A moment hierarchy for spins 1/2 on an elongated pentagonal cupola

All 25 sites have spin s = 1/2. H = Σ J Sᵢ·Sⱼ over 45 bonds:
J = 1 on the path 1–2–…–10, the path 11–12–…–20, the path 21–22–…–25, 1–10, 1–11, 1–21, 2–12, 2–21, 3–13, 3–22, 4–14, 4–22, 5–15, 5–23, 6–16, 6–23, 7–17, 7–24, 8–18, 8–24, 9–19, 9–25, 10–20, 10–25, 11–20, 21–25
It has 3.4×10⁷ states and 10 site symmetries. Enclose its ground-state energy E₀.

Bounds are rounded outwards (lower ones down, upper ones up). Gaps and percentages come from the printed bounds.

Luttinger–Tisza. As a matrix, J + diag(μ) ⪰ 0 for μ = 3.07 on {1…10}, 2.94 on {11…20} and 2.35 on {21…25}. Then H + ½Σ μSᵢ² is a sum of squares, and E₀ ≥ −½Σ μ s(s+1) = −½(10×3.07×0.75 + 10×2.94×0.75 + 5×2.35×0.75) ≥ −26.944. With s² instead, unentangled states have ⟨H⟩ ≥ −8.982.

Or split H into solvable pieces and their symmetry images, and add up the minima. S(A) sums the spins on the sites A:
  0.5 S₁·S(2,10,11,21) ≥ −0.5×(1/2)×(2 + 1) = −0.75 [10 images]
  0.5 S₂₁·S(1,2,22,25) ≥ −0.5×(1/2)×(2 + 1) = −0.75 [5 images]
  0.5 S₁₁·S(1,12,20) ≥ −0.5×(1/2)×(3/2 + 1) = −0.625 [10 images]
Pairs in several pieces get their full J: 2×0.5 = 1 on 1–2, 1–10, 1–11, 1–21, 11–12, 11–20, 21–22 (and pairs equivalent by symmetry). So E₀ ≥ −10×0.75 − 5×0.75 − 10×0.625 = −17.5. Luttinger–Tisza's optimum would make 0.5 S₁₁·S(1,12,20) ≈ −1.10, below its minimum.

Singlets on 1–21, 2–3, 4–22, 5–23, 6–7, 8–24, 9–25, 10–20, 12–13, 14–15, 16–17, 18–19 give E₀ ≤ −12×0.75 = −9.

Matrix-product states of spin 1/2 keeping 10, 30, 100 and 300 multiplets (11 s) certify E₀ ≤ −13.768, −13.994, −14.021 and −14.021. From below, minimize ⟨H⟩ over moments that obey ⟨O†O⟩ ≥ 0 for O in a growing span of operators, and two commutator conditions that any ground state meets. Quadratics are Sᵢ·Sⱼ, Sᵢ×Sⱼ and the symmetric traceless tensors SᵢᵃSⱼᵇ. Gaps are relative to the best trial energy, −14.021:
  the identity and the 25 spins, which is Luttinger–Tisza with the best μ (36 moments, <0.1 s): E₀ ≥ −26.913, gap 92%
  + quadratics on the 45 bonds (330 moments, 0.2 s): E₀ ≥ −15.257, gap 8.8%
  + quadratics on 120 pairs within distance 2 (1671 moments, 4 s): E₀ ≥ −14.978, gap 6.8%
  + ⟨[H, Sᵢ·Sⱼ×Sₖ]⟩ = 0 on connected sites (1671 moments, 5 s): E₀ ≥ −14.962, gap 6.7%
  + ⟨[O†, [H, O]]⟩ ≥ 0 on bonds (1671 moments, 5 s): E₀ ≥ −14.806, gap 5.6%
So −0.5923 ≤ E₀/25 ≤ −0.5608. Entanglement gains at least −8.982 + 14.021 = 5.039, and the enclosure's width, 0.785, is 16% of that.

The quadratics gain 11.935 in reaching −14.978. That bound falls to −15.100 (1% of the gain lost) without Sᵢ·Sⱼ, falls to −15.376 (3% of the gain lost) without Sᵢ×Sⱼ and falls to −14.985 (under 1% of the gain lost) without the tensors.

Uncertified mean ⟨Sᵢ·Sⱼ⟩ in the last relaxation (trial state in brackets), for 70 of the 300 pairs:
  distance 1: −0.210 (−0.232) on 5 pairs like 1–2, −0.414 (−0.392) on 5 pairs like 1–10, −0.418 (−0.437) on 10 pairs like 1–11, −0.191 (−0.138) on 10 pairs like 1–21, −0.348 (−0.292) on 5 pairs like 11–12, −0.397 (−0.400) on 5 pairs like 11–20, −0.373 (−0.338) on 5 pairs like 21–22
  distance 2: 0.112 (0.105) on 10 pairs like 1–3
  distance 3: −0.143 (−0.081) on 5 pairs like 1–4
  distance 4: 0.129 (0.061) on 10 pairs like 1–5
The pieces' gap of 25% arises as the trial state's unrounded correlations give 0.5 S₁·S(2,10,11,21) ≈ −0.60 against −0.75, 0.5 S₂₁·S(1,2,22,25) ≈ −0.48 against −0.75 and 0.5 S₁₁·S(1,12,20) ≈ −0.56 against −0.625.

With ⟨H⟩ at most the trial energy, quadratics and commutators certify that in any ground state ⟨Sᵢ·Sⱼ⟩, averaged over the 10 pairs like 1–21, is in [−0.34, −0.025], out of [−0.75, 0.25]. Likewise S(S+1) ≤ 9.6, so the total spin is at most 5/2.